The form factor and kinetic energy of the relative motion of two trapped electrons, for l = 0

One particle moves in the 3D continuum with H = −½∇² + V, where V = 1/(4r) + r²/2. Its lowest state with angular momentum l = 0 is ψ, with energy E₀. Enclose the form factor F = ⟨sin(qr)/(qr)⟩ at q = 3/2 and the kinetic energy ⟨T⟩, using trial functions that are exp(−κr) times a polynomial of n terms. Bounds are rounded outwards. Widths are taken from the printed bounds; other table entries, intermediate steps and diagnostics use unrounded values.

The bound τ is rounded up, except where it multiplies another number. The table's energies E and the margin after “within” are rounded up too.

Dropping the repulsion leaves an oscillator, so the second l = 0 level is at least β = 7/2.

Take the radial trial function φ = g = exp(−6r/5). Averages over the density g²r² are [rᵏ] = (k + 2)!/(2×(12/5)ᵏ). Hφ = hg, with h = 29/(20r) − 18/25 + r²/2. So E = [h] = 87/50 − 18/25 + 25/24 = 1237/600 ≈ 2.0617, and [h²] = 7569/1250 − 1566/625 + 324/625 + 29/16 − 3/2 + 3125/1152 = 1021417/144000 ≈ 7.09317, which before rounding leaves the variance σ² ≈ 2.8427. By Temple and Eckart, φ's angle to ψ has tan θ ≤ τ = σ/(β − E) = 1.6860/1.4383 ≈ 1.1723.

Expanding ⟨ψ|A|φ⟩ about either state shows that their means differ by at most τ(Δ + Δ_ψ), where Δ and Δ_ψ are the standard deviations of A in φ and ψ. For A = sin(3r/2)/(3r/2), φ has ⟨A⟩ = 4096/7921 ≈ 0.5171 and ⟨A²⟩ = 16/41, so Δ = 0.3505. The gap limits ψ's spread: Aψ's excited part has the energy ½⟨A′²⟩, so Δ_ψ² ≤ ⟨A′²⟩/(2(β − E)) ≤ 0.4422², as |A′| ≤ 3/4. So ⟨A⟩ ≤ 0.5171 + 1.172×(0.3505 + 0.4422) ≈ 1.447, and likewise ⟨A⟩ ≥ −0.413. Trivially, also ⟨A⟩ ≤ 1.

Take A = T. As V ≥ 0, the kinetic energy obeys T ≤ H. The error δ = φ − ψ cos θ has ‖δ‖² ≤ τ²/(1 + τ²) = 0.579 and, by Temple, ⟨δ|H − E₀|δ⟩ = E − E₀ ≤ σ²/(β − E) = 1.98. So ⟨δ|T|δ⟩ ≤ (1.98 + 0.579×2.062) ≈ 3.2. In φ, ⟨A⟩ = 18/25 = 0.72, and since √⟨A⟩ is a norm, cos θ √⟨A⟩ in ψ is within 1.79 of 0.8485. That gives [0.0, 16.5].

Each row takes the round κ with the least τ, in a range set by a numerical estimate of ⟨r⟩, with round coefficients up to n = 2 and Ritz vectors beyond, all evaluated in exact rationals. The times leave out the search:
n | κ | ms | E | σ | τ | F in φ | in ψ | ⟨T⟩ in φ | in ψ
1 | 6/5 | 0.4 | 2.06167 | 1.69 | 1.18 | 0.5171 | [−0.42, 1.00] | 0.7200 | [0.0, 16.5]
2 | 2 | 0.8 | 1.85332 | 0.652 | 0.397 | 0.5784 | [0.296, 0.861] | 0.7755 | [0.02, 2.95]
3 | 5/2 | 2 | 1.79254 | 0.330 | 0.194 | 0.5281 | [0.392, 0.664] | 0.6555 | [0.20, 1.42]
4 | 2 | 2 | 1.77981 | 0.262 | 0.153 | 0.5335 | [0.428, 0.639] | 0.6741 | [0.28, 1.25]
6 | 3 | 3 | 1.77322 | 0.0753 | 0.0436 | 0.5373 | [0.507, 0.567] | 0.6872 | [0.558, 0.831]
8 | 4 | 5 | 1.77286 | 0.0121 | 0.00699 | 0.5374 | [0.5326, 0.5422] | 0.6883 | [0.666, 0.711]
12 | 4 | 6 | 1.77284 | 0.000691 | 0.000400 | 0.53743 | [0.53715, 0.53771] | 0.6884 | [0.6871, 0.6897]

The last intervals are 0.10% and 0.38% of their middles wide. Finite differences (uncertified) give F = 0.5374 and ⟨T⟩ = 0.6884, and the rest of the spectrum from 3.73, so β keeps 88% of the gap. The worked φ's true tan θ is 0.25, against 1.2. For F, the true Δ_ψ is 0.276, against the last row's bound of 0.404.